Temple's inequality for a quartic-plus-sextic potential in two dimensions

(a) A particle in two dimensions has H = −∇² + V with V = r⁶ + 9r⁴ (ħ²/2m = 1). E₀ is its lowest energy. Enclose E₀ from the mean and variance of H in simple states, with a proved bound on the next level.
(b) E₀ is its lowest energy with angular momentum ℓ = 2. The rest is as in (a).
(c) E₀ is its lowest energy with angular momentum ℓ = 3. The rest is as in (a).

Bounds are rounded outwards (lower ones down, upper ones up), and energy variances are rounded up. Gaps and percentages come from the rounded numbers as printed.

(a) The ground state has no node, so work among radial states. Here ∇²ψ = ψ″ + ψ′/r, with weight r.

Let E₁ be the next level in this sector. The harmonic potential V₀ = 16r² has levels eₙ = 4(4n + 2). Since
  V − V₀ + 20/3 = r⁶ + 9r⁴ − 16r² + 20/3 = (r² − 2/3)²(r² + 13/3) + 6(r² − 8/9)² ≥ 0
min–max gives E₁ ≥ 24 − 20/3 = 52/3.

If E₁ ≥ ρ, then (H − E₀)(H − ρ) ≥ 0, so a state of mean energy η < ρ and variance σ² gives Temple's bounds η − σ²/(ρ − η) ≤ E₀ ≤ η. Take ρ = 52/3.

For ψ = φ = e^(−2r²), (H − 8)ψ = (r⁶ + 9r⁴ − 16r²)φ. Averaging over the normalized φ², ⟨rⁿ⁺²⟩/⟨rⁿ⟩ = (n + 2)/8, so ⟨r²⟩ = 1/4, ⟨r⁴⟩ = 1/8, ⟨r⁶⟩ = 3/32, ⟨r⁸⟩ = 3/32, ⟨r¹⁰⟩ = 15/128 and ⟨r¹²⟩ = 45/256. Then
  (ψ, (H − 8)ψ) = ⟨r⁶ + 9r⁴ − 16r²⟩ = 3/32 + 9/8 − 4 = −89/32
  ‖(H − 8)ψ‖² = ⟨r¹² + 18r¹⁰ + 49r⁸ − 288r⁶ + 256r⁴⟩ = 45/256 + 135/64 + 147/32 − 27 + 32 = 3041/256
so η = 8 − 89/32 = 167/32 and σ² = 3041/256 − (89/32)² = 4243/1024. Thus E₀ ≥ 167/32 − (4243/1024)/(52/3 − 167/32) = 45373/9304 > 4.876.

For ψ = (1 + 5r²/4)φ with φ = e^(−5r²/2), (H − 5)ψ = (5r⁸/4 + 49r⁶/4 − 89r⁴/4 + 25r²/4)φ. Averaging over the normalized φ², ⟨rⁿ⁺²⟩/⟨rⁿ⟩ = (n + 2)/10, so ⟨r²⟩ = 1/5, ⟨r⁴⟩ = 2/25, ⟨r⁶⟩ = 6/125, ⟨r⁸⟩ = 24/625, ⟨r¹⁰⟩ = 24/625, ⟨r¹²⟩ = 144/3125, ⟨r¹⁴⟩ = 1008/15625 and ⟨r¹⁶⟩ = 8064/78125. Then
  ‖ψ‖² = ⟨25r⁴/16 + 5r²/2 + 1⟩ = 1/8 + 1/2 + 1 = 13/8
  (ψ, (H − 5)ψ) = ⟨25r¹⁰/16 + 265r⁸/16 − 249r⁶/16 − 231r⁴/16 + 25r²/4⟩ = 3/50 + 159/250 − 747/1000 − 231/200 + 5/4 = 11/250
  ‖(H − 5)ψ‖² = ⟨25r¹⁶/16 + 245r¹⁴/8 + 1511r¹²/16 − 1059r¹⁰/2 + 10371r⁸/16 − 2225r⁶/8 + 625r⁴/16⟩ = 504/3125 + 6174/3125 + 13599/3125 − 12708/625 + 31113/1250 − 267/20 + 25/8 = 20531/25000
so η = 5 + (11/250)/(13/8) = 8169/1625 and σ² = (20531/25000)/(13/8) − (44/1625)² < 0.505. Thus E₀ ≥ 8169/1625 − 0.505/(52/3 − 8169/1625) > 4.986.

So 4.986 ≤ E₀ ≤ 5.028, a gap of 0.84% of the zero-point energy. Numerically (uncertified) E₀ ≈ 5.0144. On the same scale the lower bounds 4.876 and 4.986 miss it by 2.8% and 0.57%, and the upper bounds 5.219 and 5.028 by 4.1% and 0.27%. Weinstein's η − σ, which is first order in σ, gives only E₀ ≥ 4.316 for the last state.

(b) Writing ψ = r²e^(2iθ)f(r) makes f a radial function in 6 dimensions, with ∇²f = f″ + 5f′/r and weight r⁵.

The harmonic potential V₀ = 25r² has levels eₙ = 5(4n + 6). Since
  V − V₀ + 77/5 = r⁶ + 9r⁴ − 25r² + 77/5 = (r² − 1)²(r² + 1) + 10(r² − 6/5)² ≥ 0
min–max gives E₁ ≥ 50 − 77/5 = 173/5.

Take ρ = 173/5.

For f = (1 + 2r²)φ with φ = e^(−3r²), (H − 19)f = (2r⁸ + 19r⁶ − 63r⁴ + 46r² − 7)φ. Averaging over the normalized φ², ⟨rⁿ⁺²⟩/⟨rⁿ⟩ = (n + 6)/12, so ⟨r²⟩ = 1/2, ⟨r⁴⟩ = 1/3, ⟨r⁶⟩ = 5/18, ⟨r⁸⟩ = 5/18, ⟨r¹⁰⟩ = 35/108, ⟨r¹²⟩ = 35/81, ⟨r¹⁴⟩ = 35/54 and ⟨r¹⁶⟩ = 175/162. Then
  ‖f‖² = ⟨4r⁴ + 4r² + 1⟩ = 4/3 + 2 + 1 = 13/3
  (f, (H − 19)f) = ⟨4r¹⁰ + 40r⁸ − 107r⁶ + 29r⁴ + 32r² − 7⟩ = 35/27 + 100/9 − 535/18 + 29/3 + 16 − 7 = 73/54
  ‖(H − 19)f‖² = ⟨4r¹⁶ + 76r¹⁴ + 109r¹² − 2210r¹⁰ + 5689r⁸ − 6062r⁶ + 2998r⁴ − 644r² + 49⟩ = 350/81 + 1330/27 + 3815/81 − 38675/54 + 28445/18 − 15155/9 + 2998/3 − 322 + 49 = 583/81
so η = 19 + (73/54)/(13/3) = 4519/234 and σ² = (583/81)/(13/3) − (73/234)² < 1.57. Thus E₀ ≥ 4519/234 − 1.57/(173/5 − 4519/234) > 19.209.

So 19.209 ≤ E₀ ≤ 19.312, a gap of 0.53% of the height above the bottom of the well. Numerically (uncertified) E₀ ≈ 19.2818. On the same scale the lower bound misses it by 0.38%, and the upper by 0.16%. Weinstein's η − σ, which is first order in σ, gives only E₀ ≥ 18.058 for this state.

(c) Writing ψ = r³e^(3iθ)f(r) makes f a radial function in 8 dimensions, with ∇²f = f″ + 7f′/r and weight r⁷.

The harmonic potential V₀ = 25r² has levels eₙ = 5(4n + 8). Since
  V − V₀ + 77/5 = r⁶ + 9r⁴ − 25r² + 77/5 = (r² − 1)²(r² + 1) + 10(r² − 6/5)² ≥ 0
min–max gives E₁ ≥ 60 − 77/5 = 223/5.

Take ρ = 223/5.

For f = φ = e^(−5r²/2), (H − 40)f = (r⁶ + 9r⁴ − 25r²)φ. Averaging over the normalized φ², ⟨rⁿ⁺²⟩/⟨rⁿ⟩ = (n + 8)/10, so ⟨r²⟩ = 4/5, ⟨r⁴⟩ = 4/5, ⟨r⁶⟩ = 24/25, ⟨r⁸⟩ = 168/125, ⟨r¹⁰⟩ = 1344/625 and ⟨r¹²⟩ = 12096/3125. Then
  (f, (H − 40)f) = ⟨r⁶ + 9r⁴ − 25r²⟩ = 24/25 + 36/5 − 20 = −296/25
  ‖(H − 40)f‖² = ⟨r¹² + 18r¹⁰ + 31r⁸ − 450r⁶ + 625r⁴⟩ = 12096/3125 + 24192/625 + 5208/125 − 432 + 500 = 475756/3125
so η = 40 − 296/25 = 704/25 and σ² = 475756/3125 − (296/25)² < 12.1. Thus E₀ ≥ 704/25 − 12.1/(223/5 − 704/25) > 27.423.

For f = (1 + 3r²/2)φ with φ = e^(−3r²), (H − 28)f = (3r⁸/2 + 29r⁶/2 − 45r⁴ + 30r² − 4)φ. Averaging over the normalized φ², ⟨rⁿ⁺²⟩/⟨rⁿ⟩ = (n + 8)/12, so ⟨r²⟩ = 2/3, ⟨r⁴⟩ = 5/9, ⟨r⁶⟩ = 5/9, ⟨r⁸⟩ = 35/54, ⟨r¹⁰⟩ = 70/81, ⟨r¹²⟩ = 35/27, ⟨r¹⁴⟩ = 175/81 and ⟨r¹⁶⟩ = 1925/486. Then
  ‖f‖² = ⟨9r⁴/4 + 3r² + 1⟩ = 5/4 + 2 + 1 = 17/4
  (f, (H − 28)f) = ⟨9r¹⁰/4 + 93r⁸/4 − 53r⁶ + 24r² − 4⟩ = 35/18 + 1085/72 − 265/9 + 16 − 4 = −31/72
  ‖(H − 28)f‖² = ⟨9r¹⁶/4 + 87r¹⁴/2 + 301r¹²/4 − 1215r¹⁰ + 2883r⁸ − 2816r⁶ + 1260r⁴ − 240r² + 16⟩ = 1925/216 + 5075/54 + 10535/108 − 1050 + 33635/18 − 14080/9 + 700 − 160 + 16 = 2291/216
so η = 28 + (−31/72)/(17/4) = 8537/306 and σ² = (2291/216)/(17/4) − (31/306)² < 2.49. Thus E₀ ≥ 8537/306 − 2.49/(223/5 − 8537/306) > 27.749.

So 27.749 ≤ E₀ ≤ 27.899, a gap of 0.54% of the height above the bottom of the well. Numerically (uncertified) E₀ ≈ 27.8562. On the same scale the lower bounds 27.423 and 27.749 miss it by 1.6% and 0.38%, and the upper bounds 28.160 and 27.899 by 1.1% and 0.15%. Weinstein's η − σ, which is first order in σ, gives only E₀ ≥ 26.320 for the last state.